The one-electron bond of charges 0.6 and 0.54, over all distances

In atomic units and in the continuum, h = −∇²/2 − 0.6/r₁ − 0.54/r₂ has the ground-state energy ε when its centres are fixed R apart. Bound E, the least value of ε + 0.324/R.

Final and intermediate bounds are rounded outwards (lower ones down, upper ones up), with their coefficients and those of P rounded in the safe direction. The gap comes from the printed bounds.

1. Local energies at a few distances. Put ξ = (r₁ + r₂)/R, η = (r₂ − r₁)/R, x = (1 − η)/2 and ψ = (ξ + c)^σ·e^(βη − pξ)P(x), with σ = 1.14R/(2p) − 1. Then hψ/ψ + 2p²/R² = (GP/P − f)/(2r₁r₂), where y = 1/(ξ + c),
f = σ[2pc + σ + 1 − 2(p(c² − 1) + cσ)y + (σ − 1)(c² − 1)y²] and GP = x(1 − x)(4(p² − β²)P + 4βP′ − P″) + (1 − 2x)((2β − 0.06R)P − P′).
By Barta's inequality, P > 0 and GP ≥ P·max f prove that h is at least −2p²/R². P comes from the power series, and a polynomial is nonnegative on [0, 1] if its coefficients' running sums are.
R = 1.2, p = 0.622: σ = 1.368/1.244 − 1 ≈ 0.099678, and c = 0.94 gives f ≤ 0.2262 − 0.0042y + 0.0105y² ≤ 0.2269 for 0 < y ≤ 1/1.94. With β = 0.1, P = 1 − 0.1x + 0.25x² + 0.01x³ has GP − 0.2269P = 0.0011 + 0.021426x − 0.0074146x² + 0.3946486x³ − 0.37636864x⁴ − 0.01507536x⁵ ≥ 0. So R²ε ≥ −0.773768.
R = 1.5, p = 0.748: σ = 1.71/1.496 − 1 ≈ 0.14305, and c = 0.93 gives f ≤ 0.3626 − 0.0091y + 0.0166y² ≤ 0.3626 for 0 < y ≤ 1/1.93. With β = 0.1, P = 1 − 0.253x + 0.358x² − 0.028x³ + 0.038x⁴ has GP − 0.3626P = 0.0004 + 0.0027238x − 0.001284848x² + 0.007300576x³ + 0.002527024x⁴ + 0.075909056x⁵ − 0.083524608x⁶ ≥ 0. So R²ε ≥ −1.119008.
R = 2.1, p = 0.994: σ = 2.394/1.988 − 1 ≈ 0.20423, and c = 0.92 gives f ≤ 0.6195 − 0.0143y + 0.0250y² ≤ 0.6195 for 0 < y ≤ 1/1.92. With β = 0.2, P = 1 − 0.346x + 0.598x² − 0.033x³ + 0.114x⁴ has GP − 0.6195P = 0.0005 + 0.002887x − 0.002626824x² + 0.007481436x³ + 0.309854136x⁴ + 0.130173168x⁵ − 0.432304416x⁶ ≥ 0. So R²ε ≥ −1.976072.
R = 2.8, p = 1.26: σ = 3.192/2.52 − 1 ≈ 0.26667, and c = 0.9 gives f ≤ 0.943 + 0.038y² ≤ 0.954 for 0 < y ≤ 1/1.9. With β = 0.4, P = 1 − 0.33x + 0.84x² + 0.09x³ + 0.27x⁴ + 0.09x⁵ has GP − 0.954P = 0.008 + 0.00466x − 0.002192x² + 0.094428x³ − 0.0375x⁴ + 2.349612x⁵ − 1.861632x⁶ − 0.513936x⁷ ≥ 0. So R²ε ≥ −3.1752.
R = 3.9, p = 1.63: σ = 4.446/3.26 − 1 ≈ 0.36380, and c = 0.9 gives f ≤ 1.564 − 0.012y + 0.044y² ≤ 1.570 for 0 < y ≤ 1/1.9. With β = 0.5, P = 1 − 0.81x + 1.37x² − 0.22x³ + 0.6x⁴ + 0.1x⁵ + 0.17x⁶ has GP − 1.570P = 0.006 + 0.02684x + 0.013484x² + 0.026208x³ + 0.166756x⁴ − 0.024968x⁵ + 3.07632x⁶ − 1.626508x⁷ − 1.636692x⁸ ≥ 0. So R²ε ≥ −5.3138.
R = 5.4, p = 2.12: σ = 6.156/4.24 − 1 ≈ 0.45189, and c = 0.9 gives f ≤ 2.381 − 0.003y + 0.048y² ≤ 2.393 for 0 < y ≤ 1/1.9. With β = 1, P = 1 − 0.72x + 1.7x² + 0.42x³ + 1.52x⁴ + 1.17x⁵ + 1.21x⁶ + 0.95x⁷ has GP − 2.393P = 0.003 + 0.02184x + 0.053068x² − 0.013748x³ + 0.040992x⁴ + 0.06143x⁵ + 0.22843x⁶ + 46.582034x⁷ − 33.418576x⁸ − 13.27872x⁹ ≥ 0. So R²ε ≥ −8.9888.

2. Between them. R²ε is concave, since in units of R the operator R²h is linear in R. So it lies above its chords, and for U = ε + 0.324/R:
R ≤ 0.94: the united atom gives R²ε ≥ −0.6498R², and U ≥ −0.3052.
0.94 to 1.2: R²ε ≥ 0.1475 − 0.7678R, so U ≥ 0.1475/R² − 0.4438/R ≥ −0.3052, with the minimum at R = 0.94.
1.2 to 1.5: R²ε ≥ 0.6071 − 1.1508R, so U ≥ 0.6071/R² − 0.8268/R ≥ −0.2816, with the minimum at R ≈ 1.47.
1.5 to 2.1: R²ε ≥ 1.0237 − 1.4285R, so U ≥ 1.0237/R² − 1.1045/R ≥ −0.2980, with the minimum at R ≈ 1.85.
2.1 to 2.8: R²ε ≥ 1.6214 − 1.7131R, so U ≥ 1.6214/R² − 1.3891/R ≥ −0.2976, with the minimum at R ≈ 2.33.
2.8 to 3.9: R²ε ≥ 2.2685 − 1.9442R, so U ≥ 2.2685/R² − 1.6202/R ≥ −0.2893, with the minimum at R ≈ 2.80.
3.9 to 5.4: R²ε ≥ 4.2412 − 2.45R, so U ≥ 4.2412/R² − 2.126/R ≥ −0.2665, with the minimum at R ≈ 3.99.
R ≥ 5.4: ε rises with R (Lieb and Simon), so U ≥ −8.9888/5.4² ≥ −0.3083.
The least of these gives E ≥ −0.3083.

3. A trial state at R = 2. Take e^(−0.88ξ)Y with Y = 1 + 0.07η + 0.2η². The volume element is (ξ² − η²)dξ dη. So for charges Z₁ and Z₂ and a decay rate w in ξ, ⟨h⟩ = 2⟨w²(ξ² − 1) + (1 − η²)Y′²/Y² − R(Z₁ + Z₂)ξ − R(Z₁ − Z₂)η⟩/(R²⟨ξ² − η²⟩), with separate averages over ξ and η. The weight e^(−1.76ξ) on ξ > 1 gives ⟨ξ⟩ = 69/44 and ⟨ξ²⟩ = 2693/968. Also
Y² = 1 + 0.14η + 0.4049η² + 0.028η³ + 0.04η⁴ and (1 − η²)Y′² = 0.0049 + 0.056η + 0.1551η² − 0.056η³ − 0.16η⁴.
The weight Y² has mean 34289/30000 on |η| < 1, and gives ⟨η⟩ = 1568/34289, ⟨η²⟩ ≈ 0.36749 and ⟨(1 − η²)Y′²/Y²⟩ = 738/34289. So
⟨h⟩ ≈ 2(0.88²·1.782 + 0.021523 − 2.28·1.5682 − 0.12·0.045729)/(2²(2.7820 − 0.36749)), and ⟨h⟩ ≤ −0.4513. Hence E ≤ −0.4513 + 0.324/2 = −0.2893.

Result: −0.3083 ≤ E ≤ −0.2893. The gap is 17.4% of the trial state's bond energy, 0.1093. Numerical separation gives −0.2895 (uncertified), 0.0188 above the lower bound and 0.0002 below the upper. Against the separated limit −0.18, the bond is worth between 0.1093 and 0.1283. The weakest stretch starts at R = 5.4.